Exactly solvable pieces for the SU(3) Heisenberg model on a 3/8-depleted face-centred cubic lattice, J = (1, 1/3, 1/2)

SU(3) spins, each with three colours, sit on an infinite face-centred cubic lattice with 3/8 of its sites removed. Its 3D cell has five sites (A1 to A3, B, C), and B(−1,1,0) is B shifted by (−1,1,0) cells. Each cell's 18 bonds form three symmetry classes:
class 1, J₁ = 1: A1–B, A1–B(−1,1,0), A2–B, A2–B(−1,0,0), A3–B, A3–B(−1,0,−1) (making a connected net)
class 2, J₂ = 1/3: A1–C, A1–C(0,0,1), A2–C(0,−1,0), A2–C(0,0,1), A3–C, A3–C(0,−1,0) (making sheets)
class 3, J₃ = 1/2: A1–A2, A1–A2(0,1,0), A1–A3, A1–A3(0,1,1), A2–A3, A2–A3(0,0,1) (making sheets)
H = Σ J Pᵢⱼ counts each bond once, and Pᵢⱼ swaps two sites' colours. Bound the ground-state energy per site, e.

Decimal bounds are rounded outwards (lower ones down, upper ones up). Gaps and percentages come from the printed numbers.

Let pₖ be the mean of ⟨P⟩ over class k. The classes have 6/5, 6/5 and 6/5 bonds per site, so e = (6/5)p₁ + (2/5)p₂ + (3/5)p₃. An operator inequality on a small piece, averaged over its symmetry copies, constrains p₁, p₂ and p₃ in any state. Minimizing e under such constraints gives a lower bound. A piece's sites are numbered as listed. The sum C of all swaps within a set equals Σ (column − row) over the boxes of its Young diagram, which has at most three rows, and subsets' diagrams combine by the Littlewood–Richardson rule. Diagrams are given by row lengths, in the order of the C terms.

Single bonds allow −1 ≤ p₁, p₂, p₃ ≤ 1, so e ≥ −11/5, with the optimum p = (−1, −1, −1).

Stars.
(a) On the six-arm star {B, A1, A2, A3, A2(1,0,0), A1(1,−1,0), A3(1,0,1)}, P₁₂+P₁₃+P₁₄+P₁₅+P₁₆+P₁₇ = C(1…7) − C(2…7) has minimum −2, at [3,3,1] [3,3] (C = 1, 3), [4,2,1] [4,2] (C = 3, 5) and [5,1,1] [5,1] (C = 7, 9), and next −1. Its six bonds of class 1 give 6p₁ ≥ −2, which the last optimum's −6 violates.
(b) The six-arm star {C, A1, A3, A1(0,0,−1), A2(0,1,0), A2(0,0,−1), A3(0,1,0)} has the levels of (a). Its six bonds of class 2 give 6p₂ ≥ −2, which the last optimum's −6 violates.
(c) On the eight-arm star {A1, A2, A3, B, C, A2(0,1,0), C(0,0,1), A3(0,1,1), B(−1,1,0)}, P₁₂+P₁₃+P₁₄+P₁₅+P₁₆+P₁₇+P₁₈+P₁₉ = C(1…9) − C(2…9) has minimum −2, at [4,4,1] [4,4] (C = 6, 8), [5,3,1] [5,3] (C = 8, 10), [6,2,1] [6,2] (C = 12, 14) and others, and next −1. Its bonds 1–4, 1–9 (class 1), 1–5, 1–7 (class 2) and 1–2, 1–3, 1–6, 1–8 (class 3) give 2p₁ + 2p₂ + 4p₃ ≥ −2, which the last optimum's −8 violates.
By (a), (b) and (c), e = (3/20)(6p₁) + (1/60)(6p₂) + (3/20)(2p₁ + 2p₂ + 4p₃) ≥ −3/10 − 1/30 − 3/10 = −19/30, now at p = (−1/3, −1/3, −1/6).

Simplices.
(d) On the tetrahedron {A1, A2, A3, B}, P₁₂+P₁₃+P₁₄+P₂₃+P₂₄+P₃₄ = C(1…4) has minimum −2, at [2,1,1], and next 0, at [2,2]. Its bonds 1–4, 2–4, 3–4 (class 1) and 1–2, 1–3, 2–3 (class 3) give 3p₁ + 3p₃ ≥ −2, which the last optimum's −3/2 satisfies.
They gain nothing, as p = (−1/3, −1/3, −1/6) still satisfies all 4 inequalities kept for these pieces. The others aren't listed here.

Complete multipartite pieces gain nothing, as p = (−1/3, −1/3, −1/6) still satisfies all 4 inequalities kept for these pieces, which aren't listed here.

Pieces with weighted inner bonds.
(e) On the 7-site piece {B, A1, A2, A3, A2(1,0,0), A1(1,−1,0), A3(1,0,1)}, 3(P₁₂+P₁₃+P₁₄+P₁₅+P₁₆+P₁₇) + P₂₃+P₂₄+P₃₄+P₅₆+P₅₇+P₆₇ = 3C(1…7) − 3C(2…7) + C(5…7) + C(2…4) has minimum −6, at [3,2,2] [3,2,1] [2,1] [1³] (C = −1, 0, 0, −3), [3,3,1] [3,3] [2,1] [2,1] (C = 1, 3, 0, 0) and [4,2,1] [4,2] [2,1] [2,1] (C = 3, 5, 0, 0), up to swapping like groups of sites, and next −3. Its six class-1 and six class-3 bonds, counted with their weights, give 18p₁ + 6p₃ ≥ −6, which the last optimum's −7 violates.
By (b), (c) and (e), e = (7/150)(6p₂) + (3/50)(2p₁ + 2p₂ + 4p₃) + (3/50)(18p₁ + 6p₃) ≥ −7/75 − 3/25 − 9/25 = −43/75, now at p = (−4/15, −1/3, −1/5).

Trial states give upper bounds.
A group of n sites, antisymmetrized in n colours, has P = −1 inside. Between groups of n and m sites with s colours in common, ⟨P⟩ = s/(nm).
Colour {A1, A2, B} with 1,2,3, {A3, A2(0,0,−1), B(−1,0,−1)} with 1,2,3, {C, A3(0,1,0), C(0,1,0)} with 1,2,3, {A1(0,0,1), A3(0,0,1), C(0,0,1)} with 1,2,3 and {A2(0,0,1), A1(0,−1,1), B(−1,0,1)} with 1,2,3, and repeat by (1,0,0), (1,−2,1) and (0,1,1). Then p₁ = (6 × (−1) + 12 × 1/3)/18 = −1/9, p₂ = (4 × (−1) + 14 × 1/3)/18 = 1/27 and p₃ = (4 × (−1) + 14 × 1/3)/18 = 1/27, so e ≤ −13/135 < −0.0962.
Random colours have e = 11/15, and the trial state gains 112/135 on that.

Each row keeps the pieces above it, except in the last column. Gaps run from the exact fractions above to the −13/135 of the trial state, relative to that gain.
pieces added | inequalities kept for these pieces (the strongest for each left side) | e ≥ | gap | e ≥ from these and single bonds
single bonds | 6 | −2.2000 | 254% | −2.2000
stars | 18 | −0.6334 | 65% | −0.6334
simplices | 4 | −0.6334 | 65% | −1.4000
complete multipartite pieces | 4 | −0.6334 | 65% | −1.2000
pieces with weighted inner bonds | 100 | −0.5734 | 58% | −0.6276
The last column also rests on:
  2p₁ + 2p₃ ≥ −2, from equal weights on the square {A1, A2, A3, B} (opposite corners first)
  2p₁ + 2p₂ ≥ −2, from equal weights on the square {A1, A2, B, C(0,0,1)} (opposite corners first)
  4p₂ − p₃ ≥ −3, from weights 2 (1–2, 1–3) and −1 (2–3) on the triangle {C, A1, A3}
  2p₁ + 6p₂ + 4p₃ ≥ −4, from weights 1 (1–2, 1–3, 1–4, 1–5, 1–6, 1–7, 1–8, 1–9, 4–5, 4–6, 7–8, 7–9) on the 9-site piece {A1, B, B(−1,1,0), C, A3, A2(0,1,0), C(0,0,1), A2, A3(0,1,1)}
  for simplices, e = (3/5)p₁ + (2/5)p₂ + (1/5)(3p₁ + 3p₃) ≥ −3/5 − 2/5 − 2/5 = −7/5
  for complete multipartite pieces, e = (1/5)p₁ + (3/10)(2p₁ + 2p₃) + (1/5)(2p₁ + 2p₂) ≥ −1/5 − 3/5 − 2/5 = −6/5
  for pieces with weighted inner bonds, e = (1/145)(4p₂ − p₃) + (26/435)(18p₁ + 6p₃) + (9/145)(2p₁ + 6p₂ + 4p₃) ≥ −3/145 − 52/145 − 36/145 = −91/145
Of the inequalities kept in all rows together, 117 aren't printed above, as no bound in the table needs them.

So −0.5734 ≤ e ≤ −0.0962. The trial state leaves slack 20/9 in (b), 2 in (c) and 38/9 in (e). Multiplied by 7/150, 3/50 and 3/50, that is 22%, 25% and 53% of the gap of 322/675. With e ≤ −13/135, single bonds and the lettered inequalities force −0.334 ≤ p₁ ≤ 0.264; p₂ ≥ −0.334; −0.838 ≤ p₃ ≤ 0.729.

With unweighted pieces alone, the bound depends on the number of colours as follows:
colours | inequalities that decide | e ≥
2 | 6p₁ ≥ −1 (six-arm star); 2p₂ + p₃ ≥ 0 (triangle); 2p₁ + p₃ ≥ 0 (triangle) | −1/15
3 | 6p₁ ≥ −2 (six-arm star); 6p₂ ≥ −2 (six-arm star); 2p₁ + 2p₂ + 4p₃ ≥ −2 (eight-arm star) | −19/30
4 | 6p₁ ≥ −3 (six-arm star); 6p₂ ≥ −3 (six-arm star); 2p₁ + 2p₂ + 4p₃ ≥ −3 (eight-arm star) | −19/20
5 | 6p₁ ≥ −4 (six-arm star); 6p₂ ≥ −4 (six-arm star); 2p₁ + 2p₂ + 4p₃ ≥ −4 (eight-arm star) | −19/15
6 | 6p₁ ≥ −5 (six-arm star); 6p₂ ≥ −5 (six-arm star); 2p₁ + 2p₂ + 4p₃ ≥ −5 (eight-arm star) | −19/12
8 | p₁ ≥ −1 (bond); p₂ ≥ −1 (bond); 2p₁ + 2p₂ + 4p₃ ≥ −7 (eight-arm star) | −41/20